Raising a lower bound a few operators at a time: 8 electrons in 6 orbitals of CrF₆ with its Cr–F7 bond stretched to 2.15 Å

CrF₆, octahedral at the metal, with its Cr–F7 bond stretched from 1.83 to 2.15 Å. Bond lengths in Å: Cr–F2, Cr–F3, Cr–F4, Cr–F5, Cr–F6 1.83. We keep 8 electrons in 6 localized RHF/6-31G orbitals, and freeze the other 70. Filled in the mean field: 1 = σ(Cr–F3), 2 = pz(F6) + pz(F7), 3 = σ(Cr–F7), 4 = px(F7). Empty: 5 = dxy(Cr) + p(F2) − p(F3) + p(F4) − p(F5), 6 = σ*(F6–Cr–F7).

Let a_p and b_p remove an up and a down electron from orbital p, and E_pq = a_p†a_q + b_p†b_q. Then H = Σ h_pq E_pq + ½ Σ (pq|rs) (E_pq E_rs − δ_qr E_ps) is defined by these rounded integrals, with h_pq = h_qp and (pq|rs) = (qp|rs) = (rs|pq). Any others are set to zero. That can drop small repulsion integrals, apart from their mean field, which we add to h. With that and the rounding, this H is only a model of the active space. Energies are in millihartree.
h11 = −3135, h22 = −2932, h33 = −3500, h44 = −3490, h55 = −2577, h66 = −2943, h12 = −53, h13 = −15, h14 = 7, h15 = −80, h16 = −84, h23 = −20, h25 = −7, h26 = −298, h36 = −101, h56 = −47
(11|11) = 716, (11|22) = 246, (11|33) = 315, (11|44) = 217, (11|55) = 384, (11|66) = 294, (22|22) = 628, (22|33) = 315, (22|44) = 243, (22|55) = 269, (22|66) = 391, (33|33) = 559, (33|44) = 477, (33|55) = 389, (33|66) = 443, (44|44) = 905, (44|55) = 210, (44|66) = 404, (55|55) = 463, (55|66) = 341, (66|66) = 412
(13|13) = 14, (15|15) = 97, (16|16) = 30, (23|23) = 71, (26|26) = 156, (34|34) = 19, (35|35) = 10, (36|36) = 172, (46|46) = 15, (56|56) = 26
(11|12) = −16, (11|13) = −40, (11|15) = −129, (11|16) = −86, (11|23) = −28, (11|25) = 8, (11|26) = 23, (11|36) = −60, (11|56) = 46, (22|12) = −16, (22|15) = 26, (22|16) = 21, (22|23) = −68, (22|26) = −171, (22|36) = −20, (33|12) = 23, (33|15) = 67, (33|16) = 42, (33|26) = 107, (33|36) = −46, (44|12) = 39, (44|13) = 55, (44|15) = 11, (44|16) = 53, (44|23) = 144, (44|26) = 162, (44|36) = 190, (55|13) = −30, (55|15) = 50, (55|23) = −56, (55|26) = 35, (55|36) = −122, (66|12) = 10, (66|15) = 40, (66|16) = 29, (66|26) = 18, (66|36) = −16
(12|15) = 10, (12|16) = 8, (12|23) = 12, (12|26) = 22, (12|36) = 10, (13|23) = 24, (13|26) = 11, (13|36) = 40, (15|16) = 46, (15|23) = −18, (15|26) = 10, (15|36) = −42, (15|56) = −15, (16|26) = 11, (23|26) = 56, (23|36) = 96, (24|34) = 11, (24|46) = 10, (26|36) = 26, (34|46) = 16

E₀ is the lowest energy of this finite-basis H for 8 electrons with total spin 0. ⟨H⟩ is linear in the moments γ_pq = ⟨E_pq⟩ and Γ(pq|rs) = ⟨E_pq E_rs⟩ − δ_qr γ_ps, the spin-free one- and two-electron reduced density matrices (RDMs). As H is real, we can take the state to be real, with γ_pq = γ_qp and Γ(pq|rs) = Γ(rs|pq) = Γ(qp|sr). Minimizing ⟨H⟩ over all values of the moments that meet a chosen set of necessary conditions is a semidefinite program, and gives a lower bound (the variational 2-RDM method, or bootstrap).

Our operators are the excitations E_pq, the triplet excitations M_pq = √6 b_p†a_q, the singlet pairs S_pq = b_q a_p + b_p a_q, the triplet pairs T_pq = √6 a_q a_p, the hole pairs S† and T†, and c_p = √2 a_p and c†. The square roots only clear fractions. Averaging a state over all directions of its spin leaves γ and Γ unchanged, so we always do so, for trial states too. Then γ and Γ determine the averages of our operators' products. Normal ordering gives
⟨E_pq†E_rs⟩ = δ_pr γ_qs + Γ(qp|rs)
⟨S_pq†S_rs⟩ = Γ(pr|qs) + Γ(ps|qr)

The N-representability conditions that we impose are:
- Sum rules, two for the number of electrons and one for the total spin: Σ γ_pp = 8, Σ_r Γ(pq|rr) = 7γ_pq and Σ_r Γ(pr|rq) = −2γ_pq.
- Box bounds: 0 ≤ γ_pp ≤ 2, 0 ≤ Γ(pp|qq) ≤ 4, and any other γ is within ±1 and Γ within ±2.
- ⟨A†A⟩ ≥ 0 for each single operator A above.
- The square O†O has ⟨O†O⟩ ≥ 0 for every real combination O of the operators in a chosen basis, so that their moment matrix ⟨A†B⟩ is positive semidefinite. It has a block for each type of operator, and the constant 1 counts as type E. Complete blocks give the P (S, T), Q (S†, T†) and G (E, M) conditions.

This H is small enough to diagonalize, so we do that first. To make a trial state, we take the main kets of the exact lowest state, and optimize and round their amplitudes. This trial state, which we don't normalize, gives an upper bound. In its kets, pq creates the singlet pair a_p†b_q† + a_q†b_p†, and pp creates a_p†b_p†.
ψ = 200|11 22 33 44⟩ − 47|11 22 44 66⟩ − 45|11 33 44 66⟩ + 32|11 23 44 66⟩ − 17|22 33 44 55⟩ − 12|11 22 36 44⟩ − 8|22 33 44 56⟩ + 7|15 22 33 44⟩ + 6|12 33 44 66⟩ + 6|15 22 36 44⟩ − 6|16 22 33 44⟩ + 5|22 44 55 66⟩ + 4|13 22 44 66⟩ − 4|15 22 44 66⟩ − 4|22 33 44 66⟩ − 3|15 26 33 44⟩ + 3|33 44 55 66⟩ − 2|11 22 33 66⟩ + 2|15 33 44 66⟩ − 2|23 44 55 66⟩ − |15 23 44 66⟩
Its energy is U ≈ −16364.559, and its correlation energy, counted from its first ket, is 103. The orbitals hold 1.97, 1.87, 1.85, 2.00, 0.02 and 0.29 electrons. By the gap we mean U minus the lower bound, and by a gain or loss a rise or fall of the lower bound. We also solve with complete blocks beforehand, and use that bound and E₀ to judge our progress and decide when to stop.

We start from 72 operators, and add 8 by a quick search that, after each solve, takes the candidate with the highest estimated gain per operator. That gives this basis:
Complete blocks: M, S†, T†
Block E: 1, E15, E36, E44, E51, E55, E62, E63
The bound is then −16379.60.

At each step we look for single operators or small groups that would rule out the current minimizer, and shortlist them, mainly by cheap estimates that use ψ. We try each candidate by solving again, and keep the one that raises the bound most per operator. Those that we show or work through are picked afterwards: the winner, and a sample that favours large gains and violations. Choices are made before rounding, and ties or very near ties are broken arbitrarily. Gains, losses and computed bounds follow from the rounded gaps, so a very small gain or loss shows as zero. Moments, matrix entries, weights and other diagnostics are each rounded from unrounded values, so they can disagree in the last digits, or show as zero when small. Numbers are computed in floating point unless they are called proved. Proved bounds are rounded outwards, and the windows between them come from the printed numbers, as do percentages. By the minimizer we mean the optimal moments, taken near their analytic centre if they aren't unique.

The dual solution is a certificate: it writes ⟨H⟩ as the bound plus nonnegative terms, such as weighted squares. A term's slack is its value in ψ, so the slacks add up to the gap and show where the bound, or ψ, falls short. In a tight certificate, an operator's square can therefore have a large weight only if the operator nearly annihilates ψ. A certificate's split into squares isn't unique, so squares that we quote in different places can come from different splits. If a square averages to −v at the minimizer, forcing it up to zero should raise the bound by about kv²/2, where k is its stiffness. A new operator often gains more than that, since it allows other squares too. One extra solve gives the stiffness of every square: 1/k = gᵀ(∇²Φ)⁻¹g, where g is the gradient of that average with respect to the independent moments, and Φ = −μ Σ log det is the interior-point solver's barrier, summed over the blocks and scalar inequalities, at the central path's point with μ = gap/200.

Step 1. The gap is 15.04. We try 27 candidates, and show 7.
Slack in each block or other part of the certificate, leaving out any that rounds to zero: E 3.6, M 4.0, S† 3.2, T† 4.2.
Terms with most slack, taking at most one from each block: the square of E36 − 0.98 E15 + 0.49 E44 − 0.77 + … with weight 85 has 2.8; the square of T25† − 0.96 T35† + 0.92 T15† + 0.49 T12† + … with weight 21 has 2.5.
The off-diagonal moments that lower the minimizer's energy most, relative to ψ, are Γ(11|15) = 0.086 (0.054 in ψ; coefficient −258 in ⟨H⟩, counting every term with this moment), γ26 = 0.029 (0.016 in ψ; coefficient −596 in ⟨H⟩), Γ(36|55) = 0.030 (0.001 in ψ; coefficient −244 in ⟨H⟩) and Γ(15|36) = 0.17 (0.11 in ψ; coefficient −84 in ⟨H⟩).
add | lowest eigenvector of the enlarged matrix | eigenvalue −v | eigenvector's square in ψ | k | kv²/2 | gain
E13 | 0.7 E36 + 0.3 E44 + 0.2 E13 − 0.5 + … | −0.0022 | 0.0083 | 22000 | 0.05 | 0.29
E23 | 0.8 E36 − 0.3 E55 + 0.2 E23 − 0.3 + … | −0.0058 | 0.0092 | 17000 | 0.29 | 0.95
E26 | 0.7 E26 + 0.7 E15 + 0.2 E62 + 0.1 E51 + … | −0.062 | 0.017 | 1100 | 2.1 | 3.31
E32 | 0.9 E15 − 0.4 E32 − 0.2 E36 + 0.2 E55 + … | −0.029 | 0.020 | 2500 | 1.1 | 2.33
E61 | E15 + 0.09 E51 + 0.09 E55 + 0.06 E61 + … | −0.0062 | 0.012 | 27000 | 0.52 | 0.70
S11, S55, S66 | S55 + 0.2 S66 + 0.1 S11 | −0.030 | 0.030 | 250 | 0.11 | 0.16
S33, S55, S66 | 0.9 S55 + 0.3 S66 + 0.1 S33 | −0.016 | 0.074 | 200 | 0.03 | 0.03
We keep E26, which moves an electron from σ*(F6–Cr–F7) to pz(F6) + pz(F7). The operator E26 − 0.9 E36 puts an electron into the combination of orbitals φ2 − 0.9φ3 (where φ_p is orbital p), which already holds 1.98 electrons. So its square averages to only 0.040 in ψ, against 0.13 for E26 alone. The new certificate has E26 in the square of E15 + 0.67 E26 − 0.32 E36 + 0.14 E51 − 0.33 + …, with weight 64, and its cross terms with E26 supply 12 of the coefficient 20 of Γ(15|26) in ⟨H⟩.

Step 2. The gap is 11.73. We try 29 candidates, and show 8.
The minimizer has Γ(15|51) = −0.04 (0.01 in ψ; coefficient 97 in ⟨H⟩) and Γ(15|23) = 0.07 (0.01 in ψ; coefficient −36 in ⟨H⟩). For A = E15, B = E32, C = E51 and D = E44,
⟨A†A⟩ = γ55 + Γ(15|51) = 0.0466
⟨A†B⟩ = Γ(15|23) = 0.0674, ⟨B†B⟩ = γ22 + Γ(23|32) = 0.211
⟨A†C⟩ = Γ(15|15) = −0.184, ⟨B†C⟩ = Γ(15|32) = −0.010, ⟨C†C⟩ = γ11 + Γ(15|51) = 1.92
⟨A†D⟩ = Γ(15|44) = 0.130, ⟨B†D⟩ = Γ(23|44) = −0.259, ⟨C†D⟩ = Γ(15|44) = 0.13, ⟨D†D⟩ = γ44 + Γ(44|44) = 3.85
So O = A − 0.4B + 0.1C − 0.06D has ⟨O†O⟩ = −0.0061, against 0.032 in ψ.
Adding E32 would give the enlarged matrix the lowest eigenvalue −0.029, whose eigenvector's square has stiffness 2900, which suggests a gain of 1.2. It gains 2.89.
Gains from other candidates: E11 → 0.16; E16, E22 and E61 → 3.91; E16, E32 and E61 → 4.85; E22 → 1.68; E23 → 1.12; E61 → 0.88; E65 → 0.20.
We keep E32, which moves an electron from pz(F6) + pz(F7) to σ(Cr–F7). The new certificate has E32 in the square of E36 − 0.76 E15 + 0.24 E32 − 0.8 + …, with weight 128, and its cross terms with E32 supply 61 of the coefficient 192 of Γ(23|36) in ⟨H⟩.

Step 3. The gap is 8.84. We try 29 candidates, and show 8.
Terms with most slack: the square of M65 − 0.72 M11 − 0.51 M15 − 0.35 M31 + … with weight 14 has 1.7; the square of E36 − 0.75 E15 + 0.5 E44 − 0.8 + … with weight 128 has 1.2.
(a) The minimizer has Γ(56|56) = −0.076 (0.00 in ψ; coefficient 26 in ⟨H⟩), Γ(33|33) = 1.79, Γ(35|35) = −0.04, Γ(36|36) = −0.41, Γ(55|55) = 0.023 and Γ(66|66) = 0.28. For O = S55 + 0.4 S66 + 0.1 S33,
⟨O†O⟩ = 2Γ(55|55) + 0.32Γ(66|66) + 0.02Γ(33|33) + 1.6Γ(56|56) + 0.4Γ(35|35) + 0.16Γ(36|36) = 0.046 + 0.090 + 0.036 − 0.122 − 0.016 − 0.066 = −0.032, against 0.091 in ψ.
Adding S33, S55 and S66 would give eigenvalue −0.031 and stiffness 240, so we expect 0.12. They gain 0.15.
(b) The minimizer has γ56 = −0.011 (0.005 in ψ; coefficient −94 in ⟨H⟩) and Γ(15|51) = −0.028 (0.007 in ψ; coefficient 97 in ⟨H⟩). For A = E16, B = E15, C = E51 and D = E62,
⟨A†A⟩ = γ66 + Γ(16|61) = 0.0146
⟨A†B⟩ = γ56 + Γ(15|61) = −0.0124, ⟨B†B⟩ = γ55 + Γ(15|51) = 0.046
⟨A†C⟩ = Γ(15|16) = −0.099, ⟨B†C⟩ = Γ(15|15) = −0.187, ⟨C†C⟩ = γ11 + Γ(15|51) = 1.93
⟨A†D⟩ = Γ(16|26) = −0.078, ⟨B†D⟩ = Γ(15|26) = −0.051, ⟨C†D⟩ = Γ(15|62) = −0.01, ⟨D†D⟩ = γ22 + Γ(26|62) = 1.70
So O = A + 0.7B + 0.1C + 0.1D has ⟨O†O⟩ = −0.013, against 0.015 in ψ.
Adding E16 would give eigenvalue −0.023 and stiffness 2300, so we expect 0.61. It gains 1.12.
Gains from other candidates: E11 → 0.04; E16, E53 and E61 → 2.20; E23 → 0.22; E61 → 0.82; E66 → 0.13; S11, S55 and S66 → 0.27.
We keep E16, which moves an electron from σ*(F6–Cr–F7) to σ(Cr–F3). Since E16 puts an electron into the nearly full σ(Cr–F3), it nearly annihilates ψ, and its square averages to only 0.013 there. The new certificate has E16 in the square of E15 + 0.55 E16 − 0.37 E36 + 0.24 E26 + …, with weight 76, and its cross terms with E16 supply 20 of the coefficient 22 of Γ(16|62) in ⟨H⟩.

Step 4. The gap is 7.72. We try 29 candidates, and show 7.
Off the diagonal, the energy is lowered most by γ26 = 0.025 (0.016 in ψ; coefficient −596 in ⟨H⟩), Γ(36|55) = 0.022 (0.001 in ψ; coefficient −244 in ⟨H⟩), Γ(22|26) = 0.030 (0.016 in ψ; coefficient −342 in ⟨H⟩) and Γ(11|36) = −0.11 (−0.15 in ψ; coefficient −120 in ⟨H⟩).
The minimizer has Γ(56|56) = −0.071 (0.00 in ψ; coefficient 26 in ⟨H⟩), Γ(11|11) = 1.95, Γ(15|15) = −0.18, Γ(16|16) = −0.05, Γ(55|55) = 0.020 and Γ(66|66) = 0.27. For O = S55 + 0.3 S66 + 0.1 S11,
⟨O†O⟩ = 2Γ(55|55) + 0.18Γ(66|66) + 0.02Γ(11|11) + 1.2Γ(56|56) + 0.4Γ(15|15) + 0.12Γ(16|16) = 0.040 + 0.049 + 0.039 − 0.085 − 0.072 − 0.006 = −0.035, against 0.050 in ψ.
Adding S11, S55 and S66 would give eigenvalue −0.033 and stiffness 300, so we expect 0.16. They gain 0.29.
Other candidates:
add | eigenvector | −v | in ψ | k | kv²/2 | gain
E13 | 0.6 E36 + 0.3 E44 + 0.2 E13 − 0.6 + … | −0.0012 | 0.0037 | 39000 | 0.03 | 0.16
E22 | 0.5 E15 + 0.4 E36 + 0.4 E44 − 0.3 E22 + … | −0.0080 | 0.0092 | 8400 | 0.27 | 0.56
E23 | 0.8 E15 + 0.3 E16 + 0.3 E36 + 0.2 E23 + … | −0.0059 | 0.0092 | 3900 | 0.07 | 0.33
E31 | 0.6 E36 + 0.4 E16 + 0.08 E31 − 0.5 + … | −0.00084 | 0.0059 | 29000 | 0.01 | 0.12
E33 | 0.8 E15 + 0.4 E16 + 0.2 E26 + 0.1 E33 + … | −0.0033 | 0.0077 | 11000 | 0.06 | 0.19
E61 | 0.8 E15 + 0.4 E16 + 0.4 E26 + 0.07 E61 + … | −0.0078 | 0.0048 | 15000 | 0.46 | 0.84
We keep E61, which moves an electron from σ(Cr–F3) to σ*(F6–Cr–F7).

Step 5. The gap is 6.88. We try 30 candidates, and show 9.
The minimizer has Γ(56|56) = −0.070 (0.00 in ψ; coefficient 26 in ⟨H⟩), Γ(11|11) = 1.95, Γ(15|15) = −0.18, Γ(16|16) = −0.04, Γ(55|55) = 0.019 and Γ(66|66) = 0.27. For O = S55 + 0.3 S66 + 0.1 S11,
⟨O†O⟩ = 2Γ(55|55) + 0.18Γ(66|66) + 0.02Γ(11|11) + 1.2Γ(56|56) + 0.4Γ(15|15) + 0.12Γ(16|16) = 0.038 + 0.049 + 0.039 − 0.084 − 0.072 − 0.005 = −0.035, against 0.050 in ψ.
Adding S11, S55 and S66 would give eigenvalue −0.034 and stiffness 320, so we expect 0.18. They gain 0.29.
Other candidates:
add | eigenvector | −v | in ψ | k | kv²/2 | gain
E11, E22, E31 | 0.5 E36 + 0.4 E44 + 0.3 E26 + 0.3 E15 + … | −0.013 | 0.0041 | 7900 | 0.67 | 1.19
E22 | 0.5 E15 + 0.4 E36 + 0.4 E44 − 0.3 E22 + … | −0.0079 | 0.0060 | 8900 | 0.28 | 0.57
E23 | 0.8 E15 + 0.3 E16 + 0.3 E36 + 0.3 E23 + … | −0.0080 | 0.0062 | 3000 | 0.10 | 0.40
E33 | 0.9 E15 + 0.4 E16 + 0.1 E33 + 0.1 E26 + … | −0.0049 | 0.0048 | 7700 | 0.09 | 0.27
E35 | 0.7 E15 + 0.4 E35 + 0.4 E16 + 0.3 E26 + … | −0.0041 | 0.0039 | 2300 | 0.02 | 0.07
E53 | 0.7 E16 + 0.7 E15 + 0.09 E51 + 0.05 E53 + … | −0.0043 | 0.0049 | 8100 | 0.07 | 0.24
E56 | 0.9 E15 + 0.4 E16 − 0.2 E36 − 0.07 E56 + … | −0.0013 | 0.0037 | 21000 | 0.02 | 0.07
E65 | 0.8 E15 + 0.3 E16 − 0.3 E65 − 0.2 E36 + … | −0.0043 | 0.0037 | 2700 | 0.02 | 0.12
We keep E22, which counts the electrons in pz(F6) + pz(F7). To see why E22 and E44 go together, note that E22|11 22 33 44⟩ = E44|11 22 33 44⟩. So this ket of ψ is annihilated by E22 − E44. Its square averages to 0.22 in ψ, against 3.7 for E22 alone. The new certificate has E22 in the square of E15 + 0.64 E26 + 0.56 E44 − 0.36 E22 + …, with weight 47.

Step 6. The gap is 6.31. We try 29 candidates, and show 9.
Terms with most slack: the square of M65 − 0.63 M15 − 0.52 M31 + 0.48 M21 + … with weight 13 has 1.6; the square of E36 + 0.54 E44 − 0.51 E15 − 0.79 + … with weight 149 has 1.0.
add | eigenvector | −v | in ψ | k | kv²/2 | gain
E11 | 0.6 E36 − 0.4 E55 + 0.3 E44 − 0.3 E11 + … | −0.0061 | 0.0042 | 7500 | 0.14 | 0.38
E11, E23, E31 | 0.6 E36 + 0.3 E15 − 0.3 E55 − 0.3 E11 + … | −0.010 | 0.0033 | 7200 | 0.36 | 0.92
E23 | 0.8 E15 + 0.4 E36 + 0.3 E16 + 0.2 E23 + … | −0.0056 | 0.0058 | 3100 | 0.05 | 0.19
E25 | 0.6 E36 − 0.4 E15 − 0.3 E25 − 0.4 + … | −0.0013 | 0.0034 | 1300 | <0.01 | 0.01
E31 | 0.7 E36 + 0.4 E44 + 0.08 E31 − 0.4 + … | −0.00089 | 0.0047 | 89000 | 0.04 | 0.14
E56 | 0.9 E15 + 0.4 E16 − 0.09 E56 + 0.2 + … | −0.0019 | 0.0044 | 17000 | 0.03 | 0.11
E56, E65 | 0.7 E15 − 0.5 E65 − 0.2 E56 − 0.2 E36 + … | −0.017 | 0.018 | 570 | 0.08 | 0.25
E65 | 0.8 E15 − 0.4 E65 + 0.3 E16 − 0.2 E36 + … | −0.0068 | 0.0047 | 1700 | 0.04 | 0.20
E66 | 0.8 E15 + 0.3 E16 − 0.1 E66 + 0.3 + … | −0.0039 | 0.0049 | 6600 | 0.05 | 0.22
We keep E11, which counts the electrons in σ(Cr–F3). The sum E11 + E55 counts the electrons in σ(Cr–F3) and orbital 5 together, and that number fluctuates much less than its parts: its variance is 0.0077 in ψ, against 0.050 for E11 alone. The new certificate has E11 in the square of E36 + 0.53 E44 − 0.49 E55 − 0.31 E11 + 0.29 E63 + …, with weight 81, and its cross terms with E11 supply −64 of the coefficient −120 of Γ(11|36) in ⟨H⟩.

Step 7. The gap is 5.93. We try 28 candidates, and show 8.
Slack by part: E 1.6, M 2.0, S† 1.3, T† 1.0.
add | eigenvector | −v | in ψ | k | kv²/2 | gain
E23 | 0.8 E15 + 0.3 E36 + 0.3 E23 + 0.2 E16 + … | −0.0086 | 0.0069 | 2100 | 0.08 | 0.27
E23, E65 | 0.8 E15 − 0.4 E65 + 0.3 E23 − 0.2 E32 + … | −0.015 | 0.0085 | 1800 | 0.20 | 0.67
E33 | 0.9 E15 + 0.4 E16 + 0.2 E33 + 0.2 E36 + … | −0.0046 | 0.0046 | 5900 | 0.06 | 0.20
E33, E56, E65 | 0.8 E15 − 0.5 E65 − 0.2 E56 + 0.2 E16 + … | −0.021 | 0.018 | 1000 | 0.22 | 0.72
E33, E65 | 0.8 E15 − 0.4 E65 + 0.3 E16 + 0.2 E33 + … | −0.012 | 0.0073 | 2200 | 0.16 | 0.57
E41 | 0.7 E36 − 0.3 E15 + 0.3 E44 + 0.3 E41 + … | −0.0011 | 0.0034 | 5600 | <0.01 | 0.02
E53 | 0.7 E16 + 0.7 E15 − 0.2 E36 + 0.06 E53 + … | −0.0040 | 0.0052 | 10000 | 0.08 | 0.24
E65 | 0.8 E15 − 0.4 E65 + 0.3 E16 − 0.2 E36 + … | −0.0065 | 0.0044 | 2500 | 0.05 | 0.29
We keep E23 and E65.

Step 8. The gap is 5.26. We try 26 candidates, and show 9.
The minimizer has Γ(56|56) = −0.065 (0.00 in ψ; coefficient 26 in ⟨H⟩), Γ(33|33) = 1.80, Γ(35|35) = −0.047, Γ(36|36) = −0.41, Γ(55|55) = 0.020 and Γ(66|66) = 0.276. For O = S55 + 0.4 S66 + 0.1 S33,
⟨O†O⟩ = 2Γ(55|55) + 0.32Γ(66|66) + 0.02Γ(33|33) + 1.6Γ(56|56) + 0.4Γ(35|35) + 0.16Γ(36|36) = 0.040 + 0.088 + 0.036 − 0.104 − 0.019 − 0.066 = −0.025, against 0.091 in ψ.
Adding S33, S55 and S66 would give eigenvalue −0.022 and stiffness 230, so we expect 0.06. They gain 0.10.
Other candidates:
add | eigenvector | −v | in ψ | k | kv²/2 | gain
E13 | 0.7 E26 − 0.4 E16 + 0.3 E13 − 0.3 E15 + … | −0.0031 | 0.0051 | 4300 | 0.02 | 0.12
E13, E56 | 0.5 E26 − 0.5 E15 + 0.4 E65 − 0.4 E16 + … | −0.0057 | 0.013 | 2900 | 0.05 | 0.27
E31 | 0.6 E36 + 0.4 E44 − 0.3 E55 + 0.1 E31 + … | −0.0015 | 0.0028 | 99000 | 0.11 | 0.24
E33 | 0.6 E36 + 0.4 E23 − 0.3 E26 − 0.3 E33 + … | −0.0025 | 0.0027 | 17000 | 0.05 | 0.22
E46 | 0.6 E15 + 0.4 E16 + 0.4 E36 − 0.2 E46 + … | −0.00047 | 0.0032 | 2800 | <0.01 | 0.00
E53 | 0.7 E16 + 0.6 E15 − 0.2 E26 + 0.05 E53 + … | −0.0041 | 0.0049 | 8900 | 0.07 | 0.21
E66 | 0.6 E36 − 0.3 E55 + 0.3 E23 + 0.2 E66 + … | −0.0018 | 0.0032 | 14000 | 0.02 | 0.22
S11, S55, S66 | S55 + 0.2 S66 + 0.09 S11 | −0.026 | 0.030 | 310 | 0.10 | 0.19
We keep E31, which moves an electron from σ(Cr–F3) to σ(Cr–F7).

Step 9. The gap is 5.02. We try 24 candidates.
As a check, we then solve for each operator not yet in block E, with these gains: E12 → 0.00; E13 → 0.06; E14 → 0.00; E21 → 0.00; E24 → 0.00; E25 → 0.00; E33 → 0.15; E34 → 0.00; E35 → 0.00; E41 → 0.03; E42 → 0.00; E43 → 0.00; E45 → 0.02; E46 → 0.00; E52 → 0.01; E53 → 0.21; E54 → 0.00; E56 → 0.15; E64 → 0.00; E66 → 0.15.
The best of these is also the best of our candidates. We keep E53.

Step 10. The gap is 4.81. We try 23 candidates, and show 8.
add | eigenvector | −v | in ψ | k | kv²/2 | gain
E33 | 0.5 E36 − 0.4 E26 + 0.4 E23 − 0.3 E33 + … | −0.0025 | 0.0023 | 15000 | 0.05 | 0.18
E33, E56 | 0.5 E15 − 0.5 E65 − 0.4 E36 − 0.3 E23 + … | −0.0046 | 0.011 | 3600 | 0.04 | 0.36
E35 | 0.6 E15 − 0.6 E35 + 0.4 E26 − 0.2 E16 + … | −0.0047 | 0.0034 | 1600 | 0.02 | 0.05
E41 | 0.7 E36 − 0.5 E15 + 0.4 E41 + 0.2 E44 + … | −0.0022 | 0.0021 | 2900 | 0.01 | 0.03
E45 | 0.9 E15 − 0.3 E45 + 0.3 E16 − 0.1 E32 + … | −0.0034 | 0.0022 | 860 | <0.01 | 0.02
E66 | 0.5 E36 − 0.4 E26 − 0.3 E15 + 0.2 E66 + … | −0.0015 | 0.0019 | 17000 | 0.02 | 0.18
S11, S55, S66 | S55 + 0.2 S66 + 0.09 S11 | −0.023 | 0.030 | 340 | 0.09 | 0.19
S33, S55, S66 | 0.9 S55 + 0.4 S66 + 0.1 S33 | −0.020 | 0.080 | 250 | 0.05 | 0.08
We keep E33, which counts the electrons in σ(Cr–F7). The new certificate has E33 in the square of E36 − 0.62 E26 − 0.37 E15 + 0.19 E63 − 0.18 E33 + …, with weight 113, and its cross terms with E33 supply −49 of the coefficient −92 of Γ(33|36) in ⟨H⟩.

Step 11. The gap is 4.63. We try 21 candidates, and show 6.
Terms with most slack: the square of M65 − 0.52 M15 − 0.49 M31 + 0.38 M21 + … with weight 13 has 1.3; the square of E36 − 0.49 E15 + 0.46 E44 − 0.35 E55 + … with weight 162 has 0.8; the square of S11† + 0.99 S33† − 0.44 S15† + 0.32 S66† + … with weight 45 has 0.5.
add | eigenvector | −v | in ψ | k | kv²/2 | gain
E14 | 0.6 E36 − 0.5 E26 − 0.3 E15 + 0.1 E14 + … | −0.00056 | 0.0025 | 6700 | <0.01 | 0.01
E43 | 0.5 E16 − 0.5 E26 − 0.4 E43 + 0.4 E15 + … | −0.0015 | 0.0022 | 1500 | <0.01 | 0.01
E56 | 0.6 E65 − 0.4 E15 + 0.2 E56 − 0.3 + … | −0.0044 | 0.017 | 2200 | 0.02 | 0.18
E56, E66 | 0.7 E65 + 0.4 E11 − 0.3 E15 − 0.3 E66 + … | −0.0084 | 0.018 | 800 | 0.03 | 0.18
S11, S55, S66 | S55 + 0.2 S66 + 0.09 S11 | −0.026 | 0.032 | 390 | 0.13 | 0.28
S33, S55, S66 | 0.9 S55 + 0.4 S66 + 0.1 S33 | −0.025 | 0.081 | 270 | 0.08 | 0.13
We keep E56. The new certificate has E56 in the square of E15 + 0.48 E16 − 0.12 E56 + 1.41 + …, with weight 49, and its cross terms with E56 supply −12 of the coefficient −30 of Γ(15|65) in ⟨H⟩.

Step 12. The gap is 4.45. We try 19 candidates, and show 5.
The minimizer has Γ(56|56) = −0.062 (0.00 in ψ; coefficient 26 in ⟨H⟩), Γ(11|11) = 1.95, Γ(15|15) = −0.181, Γ(16|16) = −0.04, Γ(55|55) = 0.020 and Γ(66|66) = 0.28. For O = S55 + 0.2 S66 + 0.1 S11,
⟨O†O⟩ = 2Γ(55|55) + 0.08Γ(66|66) + 0.02Γ(11|11) + 0.8Γ(56|56) + 0.4Γ(15|15) + 0.08Γ(16|16) = 0.040 + 0.022 + 0.039 − 0.050 − 0.072 − 0.003 = −0.024, against 0.023 in ψ.
Adding S11, S55 and S66 would give eigenvalue −0.024 and stiffness 410, so we expect 0.12. They gain 0.28.
Gains from other candidates: E35 → 0.05; E41 → 0.04; E45 → 0.02; S11, S33, S55 and S66 → 0.65.
We keep S11, S33, S55 and S66. Note that S55|22 33 44 55⟩ = S11|11 22 33 44⟩. These kets have amplitudes −17 and 200 in ψ, so they cancel in S55 + 0.085 S11. Its square averages to 0.00041 in ψ, against 0.028 for S55 alone. The new certificate has S11 in the square of S55 + 0.23 S66 + 0.09 S11 + 0.06 S33, with weight 22.

Step 13. The gap is 3.80. We try 26 candidates, and show 8.
add | eigenvector | −v | in ψ | k | kv²/2 | gain
E25 | 0.5 E26 − 0.5 E15 + 0.4 E25 + 0.3 E44 + … | −0.0013 | 0.0025 | 2000 | <0.01 | 0.01
E35 | 0.6 E35 − 0.6 E15 − 0.5 E26 + 0.1 E22 + … | −0.0056 | 0.0032 | 1200 | 0.02 | 0.06
E45 | 0.8 E15 − 0.4 E45 + 0.4 E16 − 0.2 E32 + … | −0.0022 | 0.0020 | 750 | <0.01 | 0.01
S12 | S55 + 0.2 S66 + 0.09 S11 + 0.03 S12 + … | −0.0013 | 0.021 | 7500 | 0.01 | 0.02
S22, S23 | 0.7 S55 + 0.6 S66 + 0.2 S23 + 0.1 S33 + … | −0.055 | 0.012 | 180 | 0.27 | 0.36
S23 | 0.9 S55 + 0.4 S66 + 0.1 S23 + 0.1 S33 + … | −0.019 | 0.027 | 480 | 0.09 | 0.15
S26, S36 | 0.8 S55 − 0.4 S36 − 0.4 S26 + 0.2 S66 + … | −0.023 | 0.017 | 68 | 0.02 | 0.03
S36 | S55 + 0.2 S66 − 0.2 S36 + 0.09 S11 + … | −0.0038 | 0.022 | 510 | <0.01 | 0.01
We keep S22 and S23. The new certificate has S22 in the square of S55 + 0.37 S66 + 0.1 S33 + 0.06 S22 + …, with weight 15.

With 18 operators added, the bound is −16368.00 and the gap is 3.44. We stop here, because little is left to gain in this way.

To judge what completing one block would gain, we can add up kv²/2 over the negative eigenvectors that it would have at the last minimizer:
block | lowest eigenvalue | Σ kv²/2 | gain
E | −0.0080 | 0.07 | 0.25
S | −0.012 | 0.01 | 0.10
T | 0.025 | 0 | 0.00
Completing every block, which gives all of P, Q and G, would leave a gap of 3.09. Adding the T1 and T2 conditions as well, ⟨O†O + OO†⟩ ≥ 0 for every cubic O, would leave 0.615.

The sum-of-squares certificate for the conditions that we chose, rounded to rational numbers and verified in exact arithmetic, proves E₀ ≥ −16368.00. These are some of its main squares:
weight | operator | slack
171 | E36 − 0.36 E15 + 0.35 E44 − 0.32 E55 + … | 0.83
144 | S11† − 0.5 S15† − 0.25 S16† + 0.09 S56† + … | 0.25
132 | S22† − 0.66 S26† + 0.25 S66† + 0.18 S33† + … | 0.05
78 | S23† + 0.76 S36† + 0.73 S26† + 0.25 S13† + … | 0.07
62 | E26 + 0.44 E32 + 0.38 E44 − 0.35 E22 + … | 0.20
51 | S33† + 0.5 S26† + 0.33 S16† + 0.27 S12† + … | 0.15
Since E15 takes an electron from the nearly empty orbital 5, it nearly annihilates ψ, and its square averages to only 0.030 there.

With the trial state, we have proved −16368.00 ≤ E₀ ≤ −16364.55, a window of 3.45, or 3.3% of ψ's correlation energy. Our earlier diagonalization gave E₀ ≈ −16365.15, so the lower bound is off by 2.85 and the upper by 0.60.